Bounds without integrals for a three-term power-law potential in three dimensions

(a) A particle in three dimensions has H = −∇² + V with V = r²/2 + 2r − 16/r (ħ²/2m = 1). E₀ is its lowest energy with angular momentum ℓ = 3. Enclose E₀ between the extremes of local energies.
(b) As in (a), with V = r² + 2r − 16/r.
(c) As in (a), with V = 4r² + 2r − 16/r.

Bounds are rounded outwards (lower ones down, upper ones up). Gaps and percentages come from the rounded numbers as printed.

(a) Writing ψ = r³Yf(r), with Y a spherical harmonic, makes f a radial function in 9 dimensions, with ∇²f = f″ + 8f′/r and weight r⁸.

The positive function φ = exp(−∫W dr) has the local energy U = Hφ/φ = V + div W − W², where div W = W′ + 8W/r. Barta's inequality gives E₀ ≥ inf U. If φ has finite energy, its energy is an average of U, so E₀ ≤ sup U too.

With W = a, U = r²/2 + 2r − a² + (8a − 16)/r, and inf U is largest near a = 2.84. For W = 3,
  div W = 24/r and W² = 9
  U = r²/2 + 2r − 9 + 8/r
  r(U − 3/8) = r³/2 + 2r² − 75r/8 + 8 = (r − 3/2)²(r/2 + 7/2) + 1/8 ≥ 0
so E₀ ≥ 3/8 = 0.375.

With W = br + a, U = (1/2 − b²)r² + (2 − 2ab)r + 9b − a² + (8a − 16)/r, and inf U is largest near a = 2.00 and b = 0.604. For W = 3r/5 + 2,
  div W = 27/5 + 16/r and W² = 9r²/25 + 12r/5 + 4
  U = 7r²/50 − 2r/5 + 7/5
  U − 39/35 = 7r²/50 − 2r/5 + 2/7 = (7/50)(r − 10/7)² ≥ 0
so E₀ ≥ 39/35 > 1.114.

The same form can make sup U small instead. For W = 18r/25 + 46/25,
  div W = 162/25 + 368/(25r) and W² = 324r²/625 + 1656r/625 + 2116/625
  U = −23r²/1250 − 406r/625 + 1934/625 − 32/(25r)
  r(309/250 − U) = 23r³/1250 + 406r²/625 − 2323r/1250 + 32/25 = (r − 4/3)²(23r/1250 + 883/2400) + (1323/4000)(r − 260/189)² ≥ 0
so E₀ ≤ 309/250 = 1.236. Here φ = e^(−9r²/25 − 46r/25) decays.

So 1.114 ≤ E₀ ≤ 1.236, a gap of 1.4% of the kinetic energy (8.55). Numerically (uncertified) E₀ ≈ 1.1418. On the same scale the lower bounds 0.375 and 1.114 miss it by 9.0% and 0.33%, and the upper by 1.1%.

(b) With W = a, U = r² + 2r − a² + (8a − 16)/r, and inf U is largest near a = 3.02. For W = 3,
  div W = 24/r and W² = 9
  U = r² + 2r − 9 + 8/r
  r(U − 7/5) = r³ + 2r² − 52r/5 + 8 = (r − 4/3)²(r + 131/30) + (3/10)(r − 8/9)² ≥ 0
so E₀ ≥ 7/5 = 1.4.

With W = br + a, U = (1 − b²)r² + (2 − 2ab)r + 9b − a² + (8a − 16)/r, and inf U is largest near a = 2.00 and b = 0.781. For W = 23r/30 + 2,
  div W = 69/10 + 16/r and W² = 529r²/900 + 46r/15 + 4
  U = 371r²/900 − 16r/15 + 29/10
  U − 11/5 = 371r²/900 − 16r/15 + 7/10 = (371/900)(r − 480/371)² + 37/3710 ≥ 0
so E₀ ≥ 11/5 = 2.2.

The same form can make sup U small instead. For W = r + 5/3,
  div W = 9 + 40/(3r) and W² = r² + 10r/3 + 25/9
  U = −4r/3 + 56/9 − 8/(3r)
  r(376/153 − U) = 4r²/3 − 64r/17 + 8/3 = (4/3)(r − 24/17)² + 8/867 ≥ 0
so E₀ ≤ 376/153 < 2.458. Here φ = e^(−r²/2 − 5r/3) decays.

So 2.200 ≤ E₀ ≤ 2.458, a gap of 2.6% of the kinetic energy (9.75). Numerically (uncertified) E₀ ≈ 2.2822. On the same scale the lower bounds 1.400 and 2.200 miss it by 9.0% and 0.84%, and the upper by 1.8%.

(c) With W = a, U = 4r² + 2r − a² + (8a − 16)/r, and inf U is largest near a = 3.63. For W = 4,
  div W = 32/r and W² = 16
  U = 4r² + 2r − 16 + 16/r
  r(U − 16/3) = 4r³ + 2r² − 64r/3 + 16 = (r − 4/3)²(4r + 2/3) + 12(r − 10/9)² ≥ 0
so E₀ ≥ 16/3 > 5.33.

With W = br + a, U = (4 − b²)r² + (2 − 2ab)r + 9b − a² + (8a − 16)/r, and inf U is largest near a = 2.00 and b = 1.51. For W = 3r/2 + 2,
  div W = 27/2 + 16/r and W² = 9r²/4 + 6r + 4
  U = 7r²/4 − 4r + 19/2
  U − 101/14 = 7r²/4 − 4r + 16/7 = (7/4)(r − 8/7)² ≥ 0
so E₀ ≥ 101/14 > 7.21.

The same form can make sup U small instead. For W = 2r + 3/2,
  div W = 18 + 12/r and W² = 4r² + 6r + 9/4
  U = −4r + 63/4 − 4/r
  r(31/4 − U) = 4r² − 8r + 4 = 4(r − 1)² ≥ 0
so E₀ ≤ 31/4 = 7.75. Here φ = e^(−r² − 3r/2) decays.

So 7.21 ≤ E₀ ≤ 7.75, a gap of 3.8% of the kinetic energy (14.4). Numerically (uncertified) E₀ ≈ 7.390. On the same scale the lower bounds 5.33 and 7.21 miss it by 14% and 1.3%, and the upper by 2.5%.